Envelope bounds from Coulomb and oscillator tangents

(a) A particle in three dimensions has H = −∇² + V with V = 2√r + √(r² + 4) (ħ²/2m = 1). E(n, ℓ) is the level with n radial nodes and angular momentum ℓ. Enclose E(0, 1), E(0, 2) and E(1, 5).
(b) As in (a), with V = 2√r + 4√(r² + 4).

Bounds are rounded outwards (lower ones down, upper ones up). Percentage gaps come from the rounded numbers as printed.

(a) Here V′ = 1/√r + r/√(r² + 4), and
  (r²V′)′ = 2r²(r² + 6)/(r² + 4)^(3/2) + 3√r/2 ≥ 0
  (V′/r)′ = −r/(r² + 4)^(3/2) − 3/(2r^(5/2)) ≤ 0
So V is convex in −1/r and concave in r². It lies above each tangent A − Z/r, with levels A − Z²/(2n + 2ℓ + 2)², and below each tangent B + ω²r², with levels B + ω(4n + 2ℓ + 3).

E(0, 1). The best Coulomb contact solves r³V′ = 8, near r = 1.78. At r = 16/9, Z = r²V′ = 64/27 + 2048√145/11745 and A = V + rV′ = 4 + 418√145/1305, so E ≥ 4 + 418√145/1305 − (16/27 + 512√145/11745)² > 6.60. For the oscillator r³V′ = 25/2 near 2.07. At r = 9/4, ω² = V′/(2r) = 4/27 + 2√145/145 and B = V − rV′/2 = 9/4 + 209√145/1160, so E ≤ 9/4 + 209√145/1160 + 5√(4/27 + 2√145/145) < 7.23.

E(0, 2). The best Coulomb contact solves r³V′ = 18, near r = 2.33. At r = 9/4, Z = r²V′ = 27/8 + 729√145/2320 and A = V + rV′ = 9/2 + 113√145/290, so E ≥ 9/2 + 113√145/290 − (9/16 + 243√145/4640)² > 7.76. For the oscillator r³V′ = 49/2 near 2.59. At r = 25/9, ω² = V′/(2r) = 27/250 + 9√949/1898 and B = V − rV′/2 = 5/2 + 1273√949/17082, so E ≤ 5/2 + 1273√949/17082 + 7√(27/250 + 9√949/1898) < 8.33.

E(1, 5). The best Coulomb contact solves r³V′ = 98, near r = 4.13. At r = 4, Z = r²V′ = 8 + 32√5/5 and A = V + rV′ = 6 + 18√5/5, so E ≥ 6 + 18√5/5 − (4/7 + 16√5/35)² > 11.51. For the oscillator r³V′ = 289/2 near 4.71. At r = 81/16, ω² = V′/(2r) = 32/729 + 8√7585/7585 and B = V − rV′/2 = 27/8 + 8609√7585/242720, so E ≤ 27/8 + 8609√7585/242720 + 17√(32/729 + 8√7585/7585) < 12.73.

The bounds, and their gap as a share of the state's kinetic energy, are
level | lower | upper | numerical (uncertified) | kinetic energy (uncertified) | gap
E(0, 1) | 6.60 | 7.23 | 7.061 | 1.41 | 45%
E(0, 2) | 7.76 | 8.33 | 8.179 | 1.78 | 32%
E(1, 5) | 11.51 | 12.73 | 12.406 | 3.15 | 39%

(b) Here V′ = 1/√r + 4r/√(r² + 4), and
  (r²V′)′ = 8r²(r² + 6)/(r² + 4)^(3/2) + 3√r/2 ≥ 0
  (V′/r)′ = −4r/(r² + 4)^(3/2) − 3/(2r^(5/2)) ≤ 0
So V is convex in −1/r and concave in r².

E(0, 1). The best Coulomb contact solves r³V′ = 8, near r = 1.37. At r = 36/25, Z = r²V′ = 216/125 + 93312√949/593125 and A = V + rV′ = 18/5 + 10184√949/23725, so E ≥ 18/5 + 10184√949/23725 − (54/125 + 23328√949/593125)² > 14.12. For the oscillator r³V′ = 25/2 near 1.56. At r = 25/16, ω² = V′/(2r) = 32/125 + 32√1649/1649 and B = V − rV′/2 = 15/8 + 2673√1649/13192, so E ≤ 15/8 + 2673√1649/13192 + 5√(32/125 + 32√1649/1649) < 15.22.

E(0, 2). The best Coulomb contact solves r³V′ = 18, near r = 1.75. At r = 16/9, Z = r²V′ = 64/27 + 8192√145/11745 and A = V + rV′ = 4 + 1672√145/1305, so E ≥ 4 + 1672√145/1305 − (32/81 + 4096√145/35235)² > 16.20. For the oscillator r³V′ = 49/2 near 1.91. At r = 49/25, ω² = V′/(2r) = 125/686 + 50√29/377 and B = V − rV′/2 = 21/10 + 14802√29/9425, so E ≤ 21/10 + 14802√29/9425 + 7√(125/686 + 50√29/377) < 17.19.

E(1, 5). The best Coulomb contact solves r³V′ = 98, near r = 2.93. At r = 25/9, Z = r²V′ = 125/27 + 62500√949/76869 and A = V + rV′ = 5 + 6296√949/8541, so E ≥ 5 + 6296√949/8541 − (125/378 + 31250√949/538083)² > 23.21. For the oscillator r³V′ = 289/2 near 3.31. At r = 49/16, ω² = V′/(2r) = 32/343 + 32√137/685 and B = V − rV′/2 = 21/8 + 4449√137/5480, so E ≤ 21/8 + 4449√137/5480 + 17√(32/343 + 32√137/685) < 25.73.

The bounds, and their gap as a share of the state's kinetic energy, are
level | lower | upper | numerical (uncertified) | kinetic energy (uncertified) | gap
E(0, 1) | 14.12 | 15.22 | 15.043 | 2.48 | 44%
E(0, 2) | 16.20 | 17.19 | 17.017 | 3.26 | 30%
E(1, 5) | 23.21 | 25.73 | 25.236 | 6.36 | 40%